Quantum Max Cut on a 3-regular graph with 10 vertices and 15 edges, with weights

On 10 qubits, hᵢⱼ = (1 − SWAPᵢⱼ)/2 projects on a singlet. Bound the top eigenvalue λ of Σ w hᵢⱼ over the 15 edges:
w = 3 on 2–10, 4–5, 4–7, 6–7
w = 2 on 1–2, 1–5, 5–6, 7–8
w = 1 on 1–3, 2–3, 3–4, 6–9, 8–9, 8–10, 9–10

Bounds are rounded outwards (lower ones down, upper ones up). Percentages come from the printed bounds, and the share of λ that the matching achieves is rounded down.

Any state's score bounds λ from below. A maximum cut, {1,4,6,8,10} | {2,3,5,7,9}, misses 2–3, 8–10, and scores 25/2 as a product state. Singlets on the matching 1–3, 2–10, 4–5, 6–7, 8–9 leave 1/4 on the other edges, and score 11 + 16/4 = 15.

From above, a star of d edges has Σh ≤ (d+1)/2, so the positive parts of 2⟨h⟩ − 1 form a fractional matching. Its dual, yᵢ + yⱼ ≥ w with y = 2 on {4,7,10} and 1 on {1,2,5,6,8} (0 elsewhere), gives λ ≤ (27 + 11)/2 = 19.

Squares of Hermitian operators are nonnegative, and expand by h² = h and {hᵢⱼ, hᵢₖ} = (hᵢⱼ + hᵢₖ − hⱼₖ)/2.
  (8 − 2h₁,₂ − 7h₂,₁₀)² = 64 − 21h₁,₂ − 56h₂,₁₀ − 7h₁,₁₀, weight 4
  (2 − (h₃,₄ + h₄,₅ + h₄,₇))² = 4 − 2(h₃,₄ + h₄,₅ + h₄,₇) − 0.5(h₃,₅ + h₃,₇ + h₅,₇), weight 45
  (9 − 5(h₁,₅ + h₄,₅) − 3h₅,₆)² = 81 − 45(h₁,₅ + h₄,₅) − 30h₅,₆ − 12.5h₁,₄ − 7.5(h₁,₆ + h₄,₆), weight 4
  (9 − 3h₅,₆ − 5(h₆,₇ + h₆,₉))² = 81 − 30h₅,₆ − 45(h₆,₇ + h₆,₉) − 7.5(h₅,₇ + h₅,₉) − 12.5h₇,₉, weight 2
  (2 − (h₄,₇ + h₆,₇ + h₇,₈))² = 4 − 2(h₄,₇ + h₆,₇ + h₇,₈) − 0.5(h₄,₆ + h₄,₈ + h₆,₈), weight 90
  (3 − 2(h₁,₂ + h₁,₃ + h₂,₃))² = 9 − 6(h₁,₂ + h₁,₃ + h₂,₃), weight 15
  (3 − 2(h₈,₉ + h₈,₁₀ + h₉,₁₀))² = 9 − 6(h₈,₉ + h₈,₁₀ + h₉,₁₀), weight 15
The weighted sum is ≥ 0, with constant 4×64 + 45×4 + 4×81 + 2×81 + 90×4 + 15×9 + 15×9 = 1552. Dropping non-edges, each coefficient of −h should reach 90w:
  1–2: 4×21 + 15×6 = 174, short by 6
  1–3: 15×6 = 90
  1–5: 4×45 = 180
  2–3: 15×6 = 90
  2–10: 4×56 = 224, short by 46
  3–4: 45×2 = 90
  4–5: 45×2 + 4×45 = 270
  4–7: 45×2 + 90×2 = 270
  5–6: 4×30 + 2×30 = 180
  6–7: 2×45 + 90×2 = 270
  6–9: 2×45 = 90
  7–8: 90×2 = 180
  8–9: 15×6 = 90
  8–10: 15×6 = 90
  9–10: 15×6 = 90
Since h ≤ 1, λ ≤ (1552 + 52)/90 < 17.8223.

Diagonalization certifies 17.06802 ≤ λ ≤ 17.06803. Measured from the lower end, the stars are 11% off and these squares 4.4%. At level k of a hierarchy, a semidefinite program finds the best sum of squares of degree-k polynomials in Paulis or swaps:
  Pauli level 1 (45 moments): λ ≤ 24.1730, 42% off
  swap level 1 (675 moments, 0.2 s): λ ≤ 17.1933, 0.73% off
  Pauli level 2 (675 moments, 0.5 s): λ ≤ 17.0961, 0.16% off
  swap level 1 plus products of two edges (2492 moments, 7 s): λ ≤ 17.06803, <0.001% off

Uncertified ⟨h⟩ at swap level 1 (in brackets, the top eigenstate): 0.43 (0.40) on 1–2, 0.77 (0.81) on 1–3, 0.62 (0.60) on 1–5, 0.22 (0.18) on 2–3, 0.94 (0.97) on 2–10, 0.60 (0.58) on 3–4, 0.72 (0.73) on 4–5, 0.63 (0.62) on 4–7, 0.60 (0.59) on 5–6, 0.72 (0.74) on 6–7, 0.61 (0.59) on 6–9, 0.60 (0.59) on 7–8, 0.79 (0.84) on 8–9, 0.27 (0.23) on 8–10, 0.36 (0.32) on 9–10. The relaxation puts 12.003 on the 36 pairs within {1,2,4…10}, where a total spin ≥ 1/2 allows (9 − 1)(9 + 3)/8 = 12. That constraint alone gains almost nothing.

Total spin 5 scores 0. For each lower total spin S, the top eigenvalue, and its bound from swap level 1 with ⟨hS²⟩ = S(S+1)⟨h⟩ imposed:
  S = 4, irrep [9,1], dimension 10 − 1 = 9: 6.508; bound 6.509
  S = 3, irrep [8,2], dimension 45 − 10 = 35: 11.125; bound 11.350
  S = 2, irrep [7,3], dimension 120 − 45 = 75: 14.893; bound 15.083
  S = 1, irrep [6,4], dimension 210 − 120 = 90: 16.327; bound 16.569
  S = 0, irrep [5,5], dimension 252 − 210 = 42: 17.068; bound 17.188
Only S = 0 has a bound reaching λ.

By the printed squares alone, the matching achieves 15/17.8223 ≥ 84.1% of λ.